Pairing of 12 active protons in the orbits above ²⁰⁸Pb: quasi-spin bounds

Above a frozen core, the model keeps four levels (h9/2, f7/2, i13/2, f5/2) at ε = 0, 0.9, 1.6, 2.8 MeV, with room for Ω = 5, 4, 7, 3 time-reversed pairs. All 12 protons are paired (seniority 0). With p_j pairs in level j, and S₊ = Σ S_j₊ creating a pair in any state,
H = 1.8 p₂ + 3.2 p₃ + 5.6 p₄ − G S₊S₋, G = 0.8 MeV.
Bound the lowest energy E in this sector.

Bounds are rounded outwards (lower ones down, upper ones up), and the terms that go into them to the safe side. Gaps come from the printed numbers, unless stated otherwise.

The levels are quasi-spins 5/2, 2, 7/2, 3/2, with S_j₊S_j₋ = p_j(Ω_j − p_j + 1). The Fermi sea p = (5, 1, 0, 0) gives E ≤ 1.8 − 0.8·(5·1 + 1·4) = −5.4. The total quasi-spin is ≤ 19/2, so its Casimir gives S₊S₋ ≤ 6·14 = 84 and E ≥ 1.8 − 0.8·84 = −65.4. The state φ that attains 84 fills each level to 6/19, and has energy (6/19)·46.4 − 67.2 ≤ −52.5.

Cauchy–Schwarz. With weights w = 0.28, 0.2, 0.35, 0.17 of sum 1, S₊S₋ ≤ Σ S_j₊S_j₋/w_j, so H ≥ Σ f_j(p_j) with convex f_j:
f₁ = −(0.8/0.28) p(6 − p), increments −14.3, −8.6, −2.9, 2.9, 8.6
f₂ = 1.8 p − (0.8/0.2) p(5 − p), increments −14.2, −6.2, 1.8, 9.8
f₃ = 3.2 p − (0.8/0.35) p(8 − p), increments −12.8, −8.2, −3.7, 0.9, 5.5, 10.1, 14.6
f₄ = 5.6 p − (0.8/0.17) p(4 − p), increments −8.5, 0.9, 10.3
The 6 smallest increments end at −8.2 (next: −6.2) and give p = (2, 1, 2, 1), so E ≥ −22.86 − 14.2 − 21.03 − 8.52 ≥ −66.7.

Schur complement. The state φ draws 6 of 19 places without replacement, so its energy variance is (6·13/18)·[178.72/19 − (46.4/19)²] ≤ 14.92. Orthogonal to φ the quasi-spin is ≤ 17/2, so S₊S₋ ≤ 5·13 and H ≥ 1.8 − 0.8·65 = −50.2. With φ's energy rounded down, the lower root of (−52.55 − E)(−50.2 − E) = 14.92 gives E ≥ −55.42.

Two-level pieces. Write H as a sum of three pieces, each with one step of the spectrum and a share of G, so that E is at least the sum of their minima. With q pairs above level k, a piece is tridiagonal in q, for two quasi-spins that Perron–Frobenius makes maximal.
k | piece | quasi-spins | q | lowest ≥
1 | 1.8 q − 0.296 S₊S₋ | 5/2, 7 | 1 to 6 | −17.418
2 | 1.4 q − 0.248 S₊S₋ | 9/2, 5 | 0 to 6 | −16.862
3 | 2.4 q − 0.256 S₊S₋ | 8, 3/2 | 0 to 3 | −19.813
Piece 1 has diagonal (−3.824, −6.464, −7.92, −8.192, −7.28, −5.184) and off-diagonal −0.296·(√130, √288, √396, 20, √270). Shifted by 17.418, its pivots are 13.6, 10.1, 7.00, 4.27, 1.93, 0.0038 > 0.
Piece 2 has diagonal (−5.952, −7.28, −7.616, −6.96, −5.312, −2.672, 0.96) and off-diagonal −0.248·(√240, √450, 24, √588, √480, √270). Shifted by 16.862, its pivots are 10.9, 8.23, 5.88, 3.88, 2.23, 0.945, 0.26 > 0.
Piece 3 has diagonal (−16.896, −13.728, −9.536, −4.32) and off-diagonal −0.256·(√198, √240, √156). Shifted by 19.813, its pivots are 2.92, 1.64, 0.666, 0.15 > 0.
Summing all three, E ≥ −54.10.

Barta. No off-diagonal element of H is positive, so E is at least the least local energy Hψ/ψ of any ψ > 0. With the amplitude Π x_j^p_j on each placement of the 6 pairs, Hψ/ψ = Σ 2ε_j p_j − G[6 + (Σ p_j/x_j)(Σ (Ω_j − p_j) x_j)]. For x = 1, 0.878, 0.803, 0.697, the five lowest of the 69 fillings p and the highest are
(5, 1, 0, 0): 1.8 − 0.8·(6 + 6.13896·10.346) ≥ −53.811
(0, 0, 3, 3): 26.4 − 0.8·(6 + 8.0402·11.724) ≥ −53.811
(0, 4, 2, 0): 13.6 − 0.8·(6 + 7.0465·11.106) ≥ −53.807
(0, 3, 3, 0): 15 − 0.8·(6 + 7.15285·11.181) ≥ −53.781
(2, 4, 0, 0): 7.2 − 0.8·(6 + 6.55581·10.712) ≥ −53.781
(3, 0, 0, 3): 16.8 − 0.8·(6 + 7.30417·11.133) ≥ −53.054
So E ≥ −53.811.

The projected BCS state (S₁₊ + 0.88 S₂₊ + 0.81 S₃₊ + 0.69 S₄₊)⁶|0⟩/6! has a squared norm of about 4354, the t⁶ coefficient of (1 + t)⁵ (1 + 0.7744 t)⁴ (1 + 0.6561 t)⁷ (1 + 0.4761 t)³. It has ⟨p⟩ ≈ 1.96, 1.32, 2.04, 0.682 and, from unrounded values, Σ 2ε_j⟨p_j⟩ ≤ 12.7274 and ⟨S₊S₋⟩ ≥ 82.8021, so E ≤ 12.7274 − 0.8·82.8021 ≤ −53.514. Barta's least and greatest local energies Hψ/ψ for a converged ψ > 0 (69 components, 20 ms) give −53.516 ≤ E ≤ −53.515, with ⟨p⟩ ≈ 1.96, 1.33, 2.03, 0.689. That upper bound is a gain of 48.115 MeV on the sea, of which this projected state misses 0.0021%.

The column G = 0.8 gives the gap from each lower bound above to −53.515, as a share of that gain. The other two use their own gains, and retuned, unrounded bounds.
method | G = 0.2 | G = 0.8 | G = 3.2 | time
Casimir | 160% | 25% | 5.5% | <1 ms
Cauchy–Schwarz | 39% | 27% | 23% | 50 ms
Schur | 119% | 4.0% | 0.028% | <1 ms
two-level pieces | 23% | 1.2% | 0.067% | 20 ms
Barta | 16% | 0.62% | 0.032% | 50 ms